Sums of squares for the gap of a 5-state chain with a matrix-product ground state

On an infinite chain with the states |0⟩, |1⟩, |2⟩, |3⟩, |4⟩, Ω has amplitudes ⋯A(s₁)A(s₂)⋯, where
A(0) = [[0,0,0], [0,0,0], [1,0,0]]
A(1) = [[1,0,0], [0,1,0], [0,0,0]]
A(2) = [[0,1,0], [0,0,1], [1,0,0]]
A(3) = [[0,0,1], [0,0,0], [0,1,0]]
A(4) = [[0,0,0], [0,0,0], [0,0,1]]
In H = Σhᵢ, each h projects 2 adjacent sites on the kernel of their density matrix in Ω. Bound the bulk gap Δ.

All bounds are rounded outwards (lower ones down, upper ones up). The percentage width comes from the printed bounds, as does the percentage after “at least”, which is rounded down.

The entries of A(s₁)A(s₂) give the 2-site states that occur in Ω:
(1,1): |11⟩ + |30⟩ + |32⟩
(1,2): |12⟩ + |21⟩ + |33⟩
(1,3): |13⟩ + |22⟩ + |34⟩
(2,1): |20⟩ + |22⟩
(2,2): |11⟩ + |23⟩
(2,3): |12⟩ + |24⟩
(3,1): |01⟩ + |21⟩ + |40⟩ + |42⟩
(3,2): |02⟩ + |22⟩ + |31⟩ + |43⟩
(3,3): |03⟩ + |23⟩ + |32⟩ + |44⟩
They span 9 of 25 dimensions. Products of length 2 span all 3×3 matrices and 3 sites have exactly 9 zero-energy states. So on any longer stretch those differ only by their end indices, and Ω is the infinite chain's only one. The range of h, split into the parts P that it does not mix, is the orthogonal complement, spanned by these orthogonal vectors (squared norms in brackets):
P₁: φ₁ = |00⟩ (1); φ₂ = |04⟩ (1); φ₃ = |10⟩ (1); φ₄ = |14⟩ (1); φ₅ = |41⟩ (1)
P₂: φ₆ = |01⟩ − |40⟩ (2); φ₇ = |12⟩ − |24⟩ − |33⟩ (3); φ₈ = |01⟩ + |40⟩ − 2|42⟩ (6); φ₉ = |01⟩ + |12⟩ − 3|21⟩ − |24⟩ + 2|33⟩ + |40⟩ + |42⟩ (18)
P₃: φ₁₀ = |02⟩ − |31⟩ (2); φ₁₁ = |13⟩ − |34⟩ (2); φ₁₂ = |02⟩ + |31⟩ − 2|43⟩ (6); φ₁₃ = 2|02⟩ + 3|13⟩ + 6|20⟩ − 6|22⟩ + 2|31⟩ + 3|34⟩ + 2|43⟩ (102)
P₄: φ₁₄ = |03⟩ − |44⟩ (2); φ₁₅ = |03⟩ + |11⟩ − |23⟩ − |32⟩ + |44⟩ (5); φ₁₆ = |03⟩ − 4|11⟩ + 4|23⟩ + 10|30⟩ − 6|32⟩ + |44⟩ (170)

The transfer map E(X) = ΣA(s)XA(s)ᵀ is [[1,1,1], [0,1,1], [2,1,1]] on X₁₁,X₂₂,X₃₃ and [[1,1,0], [0,0,1], [1,1,0]] on X₁₂,X₂₃,X₃₁ (likewise transposed). From x⁴(x − 3)(x² − x − 1)² = 0 its top eigenvalue is λ = 3, with left eigenvector L = diag(1, 1, 1) and right R = diag(3, 2, 4). The next in modulus is 1.62, so the correlation length is 1.62.

Upper bound. Superpose, with phases zˣ = e^(ikx), the states in which site x has B in place of A, where B(0) = 0, B(1) = 2e₁₂ + e₂₃ + e₃₁, B(2) = 3e₁₃ + e₃₂, B(3) = 2e₃₃, B(4) = 0 in matrix units eᵢⱼ. A term of H feels only the copies with B under it, and each φ with N ≠ 0 contributes:
φ | N = ⟨φ|BA + zAB⟩ | tr(N†LNR)/‖φ‖²
φ₃ | e₂₁ | 3
φ₄ | e₂₃ | 4
φ₅ | ze₃₁ | 3
φ₆ | 2ze₃₂ | 4
φ₇ | (−1+z)e₁₃ + e₂₁ − e₃₂ | 13/3 − (8/3) cos k
φ₉ | (−1+4z)e₁₃ + (1−3z)e₂₁ + (2−3z)e₃₂ | 62/9 − (37/9) cos k
φ₁₀ | −ze₁₁ + 2ze₃₃ | 19/2
φ₁₁ | e₂₂ − e₃₃ | 3
φ₁₂ | ze₁₁ | 1/2
φ₁₃ | 2ze₁₁ + (3−6z)e₂₂ + (3−6z)e₃₃ | 47/17 − (36/17) cos k
φ₁₅ | (−1+z)e₁₂ − ze₂₃ − e₃₁ | 11/5 − (4/5) cos k
φ₁₆ | (4−14z)e₁₂ + 4ze₂₃ + 4e₃₁ | 268/85 − (112/85) cos k
The sum 7090/153 − (1685/153) cos k, over λ²tr(LR) = 81, is the energy per site: 0.4361 at k = 0. Copies 0,1,2,3 sites apart overlap by 23/9, 16/27, 14/27, 61/243, and the Fourier sum of all overlaps is the squared norm per site, 53/9. So Δ ≤ 0.0741. The single mode Σₓe^(ikx)(Oₓ − ⟨O⟩)Ω with O = |2⟩⟨3| and k = 0 gives 0.309. Optimizing B on 1, 2, 3 sites (36, 180, 900 parameters, 8 s) gives Δ ≤ 0.0700, 0.0590, 0.0581 at k = 0.

Lower bounds. Let εₘ be the least nonzero level of m consecutive terms with open ends. Terms more than 1 apart commute, so their products are ≥ 0, and ‖h‖ ≤ 1. Squaring the block and adding its translates, as Knabe did, then gives Δ ≥ (mεₘ − 1)/(m − 1), which no length below makes positive. More flexibly, a semidefinite program makes Σᵢⱼhᵢhⱼ/(m − |i − j|) − γΣhᵢ/m + Y⊗1 − 1⊗Y ≥ 0 on the block, where Y acts on the excited states of m − 1 terms, within each class of strings that they connect. Over all translates Y cancels and only distant products are missing, so H² ≥ γH and Δ ≥ γ.
m | largest matrix | εₘ ≥ | unknowns in Y | γ | seconds
2 | 40 | 0.0945 | 31 | fails (≈ −0.48) | 0.08
3 | 205 | 0.0898 | 2007 | 0.0253 | 6

What mattered at m = 3. Each version of that inequality is limited by a worst block state (uncertified), whose products at distance 0, 1, … add up to about the best γ, in units of its energy. With Y = 0 it has 21, 53, 26% of its energy on successive terms, whereas Y forces equal shares.
version | % of its energy in the leading parts of h | products by distance | γ
Y = 0 | P₃: 33, P₁: 28, P₂: 22, P₄: 17 | 1.000, −1.382, 0.076 | none
no products beyond distance 1 | P₃: 38, P₁: 23, P₂: 22, P₄: 17 | 1.000, −1.184 | none
full | P₃: 36, P₁: 27, P₂: 23, P₄: 14 | 1.0000, −1.0633, 0.0887 | 0.0253
The best trial state puts 27, 22, 40, 11% of its energy in P₁, P₂, P₃, P₄.

So 0.0253 ≤ Δ ≤ 0.0581, a width of 56% of the upper bound. The level ε₃ exceeds Δ by at least 54%. A ring of 6 sites has gap 0.0548 (uncertified).